The magnetization curve of the spin-½ Heisenberg orthogonal-dimer chain

Each cell n ∈ ℤ has spins aₙ, bₙ, cₙ and dₙ of length ½ (ħ = 1), and

H = H₀ − h Sᶻ_total, with H₀ = Σₙ [aₙ·bₙ + aₙ·cₙ + bₙ·dₙ + cₙ·dₙ + 0.75 (bₙ·cₙ + dₙ·aₙ₊₁)].

Bound M, the ground state's Sᶻ per cell, for h ≥ 0.

Bounds on energies, M and h are rounded outwards (lower ones down, upper ones up). Widths come from the printed bounds.

Let e(h) be the ground-state energy per cell. At h = 0.6, the translates of

K = a₂·b₂ + a₂·c₂ + b₂·d₂ + c₂·d₂ + 0.75 b₂·c₂ + 0.375 d₁·a₂ + 0.375 d₂·a₃ − 0.6 aᶻ₂ − 0.6 bᶻ₂ − 0.6 cᶻ₂ − 0.6 dᶻ₂

add up to H. The lowest sectors of K begin at −1.860 for total Sᶻ = −1 (15 states), −1.903 for 0 (20), −1.915 for 1 (15) and −1.338 for 2 (6). So e(0.6) ≥ −1.915.

Below, L ≤ e comes in the same way from clusters of up to ten spins, with the best added operator that cancels between translates. These are separate certificates, which are not printed, and L(0.6) = −1.8632 improves on the bound from K. A matrix-product state with ⟨H₀⟩ ≤ ε and magnetization m (both rounded safely) gives e ≤ U = ε − hm, rounded up. Reversing all spins shows that M ≥ 0 for h > 0. A ground state at h is a trial state at h′, so (h′ − h)M ≤ U(h) − L(h′), and the best h′ on each side gives the last column. A cluster certificate proves M = 2 for h > 2.444.

h | ε | m | U | L | proved M
0 | −1.8606 | 0 | −1.8606 | −1.8628 | within ±0.0044
0.2 | −1.8606 | 0 | −1.8606 | −1.8628 | 0 to 0.0065
0.4 | −1.8606 | 0 | −1.8606 | −1.8629 | 0 to 0.013
0.6 | −1.8606 | 0 | −1.8606 | −1.8632 | 0 to 0.17
0.8 | −1.6488 | 0.2855 | −1.8772 | −1.893 | 0.07 to 0.54
1 | −1.4225 | 0.5397 | −1.9622 | −1.985 | 0.34 to 0.76
1.2 | −1.2412 | 0.7052 | −2.0874 | −2.114 | 0.51 to 0.91
1.4 | −1.0527 | 0.8502 | −2.2429 | −2.27 | 0.64 to 1.02
1.6 | −0.8317 | 1 | −2.4317 | −2.45 | 0.80 to 1.09
1.8 | −0.8317 | 1 | −2.6317 | −2.649 | 0.90 to 1.24
2 | −0.4087 | 1.2242 | −2.8571 | −2.879 | 1.04 to 1.39
2.2 | 0.0011 | 1.419 | −3.1207 | −3.135 | 1.20 to 1.61
2.4 | 0.7547 | 1.7445 | −3.4321 | −3.4411 | 1.48 to 1.97
2.6 | 1.375 | 2 | −3.825 | −3.825 | 2

The trial energy −1.8606 exceeds L(0.6) by at most 0.0026, so M ≤ 0.0026/(0.6 − h) below 0.6. For 0 < h ≤ 0.45, this keeps M within 0 to 0.018. The trial state at h = 0 has, averaged over n, ⟨aₙ·bₙ⟩ = −0.486, ⟨aₙ·cₙ⟩ = −0.486, ⟨bₙ·dₙ⟩ = −0.486, ⟨cₙ·dₙ⟩ = −0.486, ⟨bₙ·cₙ⟩ = 0.250 and ⟨dₙ·aₙ₊₁⟩ = −0.136.

The trial states stay at m ≈ 1 (1/2 of saturation) from h = 1.6 to 1.8, but with U − L up to 0.0183 there, M is held only loosely. The trial state at h = 1.6 has, averaged over n, ⟨aᶻₙ⟩ = 0.198, ⟨bᶻₙ⟩ = 0.302, ⟨cᶻₙ⟩ = 0.302, ⟨dᶻₙ⟩ = 0.198, ⟨aₙ·bₙ⟩ = −0.225, ⟨aₙ·cₙ⟩ = −0.225, ⟨bₙ·dₙ⟩ = −0.225, ⟨cₙ·dₙ⟩ = −0.225, ⟨bₙ·cₙ⟩ = 0.250 and ⟨dₙ·aₙ₊₁⟩ = −0.158.

At h = 0.4, the rows 0 and 0.6 give (−1.8628 + 1.8606)/0.4 ≤ M ≤ (−1.8606 + 1.8632)/0.2. That interval depends on the cluster (a run of sites in the order a₁, b₁, c₁, d₁, a₂, …) as follows.

best of up to three clusters of each length, by the sum of both L | L(0) | L(0.6) | M(0.4) | width, as a part of saturation | time
a₁…a₂ | −1.923 | −1.977 | 0 to 0.59 | 30% | 0.07 s
a₁…b₂ | −1.923 | −1.961 | 0 to 0.51 | 26% | 0.1 s
a₁…c₂ | −1.873 | −1.881 | 0 to 0.11 | 5.5% | 0.2 s
a₁…d₂ | −1.873 | −1.875 | 0 to 0.072 | 3.6% | 0.3 s
a₁…a₃ | −1.8639 | −1.8641 | 0 to 0.018 | 0.90% | 1 s
first table (up to 10 spins) | −1.8628 | −1.8632 | 0 to 0.013 | 0.65% | 9 s

The rounded table can't prove an exactly flat plateau, but it limits how wide one can be. A state of magnetization M has ⟨H₀⟩ ≥ L + hM for every row of the first table. To be a ground state it must lie at or below every trial energy, which is possible only between the fields listed here for chosen values of M.

M | ⟨H₀⟩ ≥ | lowest h | highest h
0 | −1.8628 | 0 | (−1.6488 + 1.8628)/0.2855 ≤ 0.75
1 | −0.849 | (−0.849 + 1.0527)/(1 − 0.8502) ≥ 1.35 | (−0.4087 + 0.849)/(1.2242 − 1) ≤ 1.97